Exactly solvable pieces for the mixed-spin (3/2, 1/2) Heisenberg model on a partly diamond-decorated prismatic pentagonal lattice, J = (1, −1/3, 1/3, −2/3)

Spins 3/2 (A sites) and 1/2 (B and C sites) sit on the infinite prismatic pentagonal lattice with each bond of one kind replaced by a bonded pair of sites, each joined to both its ends. Its 2D cell has seven sites (A1, A2, B, C1 to C4), and C3(1,0) is C3 shifted by (1,0) cells. Each cell's 13 bonds form four symmetry classes:
class 1, J₁ = 1: A1–C1, A1–C2, A1–C3, A1–C4, A2–C1, A2–C2, A2–C3(1,0), A2–C4(1,0) (making one-dimensional strands)
class 2, J₂ = −1/3: C1–C2, C3–C4 (making dimers)
class 3, J₃ = 1/3: A1–B(0,−1), A2–B (original bonds, making three-site paths)
class 4, J₄ = −2/3: B–B(1,0) (original bonds, making chains)
H = Σ J Sᵢ·Sⱼ counts each bond once, with ħ = 1. Bound the ground-state energy per site, e.

Decimal bounds are rounded outwards (lower ones down, upper ones up). Gaps and percentages come from the printed numbers.

Let cₖ be the mean of ⟨S·S⟩ over class k. The classes have 8/7, 2/7, 2/7 and 1/7 bonds per site, so e = (8/7)c₁ − (2/21)c₂ + (2/21)c₃ − (2/21)c₄. An operator inequality on a small piece, averaged over its symmetry copies, constrains c₁, c₂, c₃ and c₄ in any state. Minimizing e under such constraints gives a lower bound. A piece's sites are numbered as listed, and a sum of spins shares its letter with its quantum number.

Single bonds allow −5/4 ≤ c₁, c₃ ≤ 3/4 for spins 1/2 and 3/2 and −3/4 ≤ c₂, c₄ ≤ 1/4 for spins 1/2 and 1/2, so e ≥ −67/42, with the optimum c = (−5/4, 1/4, −5/4, 1/4).

Stars.
(a) On the two-arm star {C1, A1, A2}, K = S₂+S₃ and T = S₁+K give S₁·K = (1/2)T(T+1) − (1/2)K(K+1) − 3/8, with minimum −2 at (K, T) = (3, 5/2) (next −3/2 at (2, 3/2), then −1 at (1, 1/2)). Its two bonds of class 1 give 2c₁ ≥ −2, which the last optimum's −5/2 violates.
(b) The two-arm star {B, A2, A1(0,1)} has the levels of (a). Its two bonds of class 3 give 2c₃ ≥ −2, which the last optimum's −5/2 violates.
By c₂ ≤ 1/4, c₄ ≤ 1/4, (a) and (b), e = (2/21)(−c₂) + (2/21)(−c₄) + (4/7)(2c₁) + (1/21)(2c₃) ≥ −1/42 − 1/42 − 8/7 − 2/21 = −9/7, now at c = (−1, 1/4, −1, 1/4).

Simplices gain nothing, as c = (−1, 1/4, −1, 1/4) still satisfies the one inequality kept for these pieces: 2c₁ + c₂ ≥ −9/4, from equal weights on the triangle {C1, C2, A2}.

Complete multipartite pieces.
(c) On the square {C1, C2, A1, A2} (opposite corners first), K = S₁+S₂, L = S₃+S₄ and T = K+L give K·L = (1/2)T(T+1) − (1/2)L(L+1) − (1/2)K(K+1), with minimum −4 at (K, L, T) = (1, 3, 2) (next −3 at (1, 2, 1)). Its four bonds of class 1 give 4c₁ ≥ −4, which the last optimum's −4 just meets.
They gain nothing, as c = (−1, 1/4, −1, 1/4) still satisfies the one inequality kept for these pieces.

Pieces with weighted inner bonds gain nothing, as c = (−1, 1/4, −1, 1/4) still satisfies all 18 inequalities kept for these pieces, which aren't listed here.

Trial states give upper bounds.
Put B, C1, C2, C3 and C4 down and A1 and A2 up in every cell. Then 8 of 8, 0 of 2, 2 of 2 and 0 of 1 bonds are antiparallel, so c = (−3/4, 1/4, −3/4, 1/4) and e ≤ −41/42 < −0.9761.
On each antiparallel bond of class 1, with i up and j down, now apply exp(−2iθ SˣᵢSʸⱼ), and write s = sin θ, u = cos θ. These gates commute, and a partner of spin S shortens a site's mean spin by u^(2S). Summing 2S over a site's partners gives m = 4 (A1, A2), 0 (B) and 6 (C1, C2, C3, C4). With g = uᵐ⁻¹, a gated bond's ⟨S·S⟩ is multiplied by gᵢgⱼ + s(gᵢ + gⱼ), and any other's by u^(2S) for each partner that its ends don't share:
  c₁ = −(3/4)u⁸ − (3/4)su³ − (3/4)su⁵
  c₂ = 1/4
  c₃ = −(3/4)u⁴
  c₄ = 1/4
At s = 0.21, c ≈ (−0.9141, 0.25, −0.6853, 0.25) and e ≤ −1.1575.
Or isolate the tailed triangles {A1, C1, C3, C4} and {A2, C2, C3(1,0), C4(1,0)}, the bond {B, B(1,0)} and the braced square {C1(0,1), C2(0,1), A1(0,1), A2(0,1)}, repeated by (2,0) and (1,−1). Rotation-averaged ground states make all other bonds vanish. On {A1, C1, C3, C4}, K = S₃+S₄, L = S₂+K and T = S₁+L give S₁·L − (1/3)S₃·S₄ = (1/2)T(T+1) − (1/2)L(L+1) − (1/6)K(K+1) − 13/8, with minimum −23/6 at (K, L, T) = (1, 3/2, 0). On {C1(0,1), C2(0,1), A1(0,1), A2(0,1)}, K = S₁+S₂, L = S₃+S₄ and T = K+L give K·L − (1/3)S₁·S₂ = (1/2)T(T+1) − (1/2)L(L+1) − (2/3)K(K+1) + 1/4, with minimum −49/12 at (K, L, T) = (1, 3, 2). So e ≤ (−2 × 23/6 − 1/6 − 49/12)/14 = −143/168 < −0.8511.

Each row keeps the pieces above it, except in the last column. Gaps run from the exact fractions above to the −1.1575 of the gated state, relative to its magnitude.
pieces added | inequalities kept for these pieces (the strongest for each left side) | e ≥ | gap | e ≥ from these and single bonds
single bonds | 8 | −1.5953 | 38% | −1.5953
stars | 12 | −1.2858 | 11% | −1.2858
simplices | 1 | −1.2858 | 11% | −1.5953
complete multipartite pieces | 1 | −1.2858 | 11% | −1.3096
pieces with weighted inner bonds | 18 | −1.2858 | 11% | −1.3096
The last column also rests on:
  4c₁ + 4c₂ ≥ −3, from weights 4 (3–4) and 1 (1–3, 1–4, 2–3, 2–4) on the braced square {A1, A2, C1, C2}
  for complete multipartite pieces, e = (2/21)(−c₂) + (2/21)c₃ + (2/21)(−c₄) + (2/7)(4c₁) ≥ −1/42 − 5/42 − 1/42 − 8/7 = −55/42
  for pieces with weighted inner bonds, e = (26/21)(−c₂) + (2/21)c₃ + (2/21)(−c₄) + (2/7)(4c₁ + 4c₂) ≥ −13/42 − 5/42 − 1/42 − 6/7 = −55/42
Of the inequalities kept in all rows together, 27 aren't printed above, as no bound in the table needs them.

So −1.2858 ≤ e ≤ −1.1575. The gated state leaves slack 0 in c₂ ≤ 1/4, 0 in c₄ ≤ 1/4, 0.1718 in (a) and 0.6294 in (b). Multiplied by 2/21, 2/21, 4/7 and 1/21, that is 0%, 0%, 77% and 23% of the gap of 0.1283. With e ≤ −1.1575, single bonds and the lettered inequalities force −1.000 ≤ c₁ ≤ −0.887; −1.000 ≤ c₃ ≤ 0.347. Separable pairs have c₁ ≥ −3/4, so there are entangled bonds in class 1.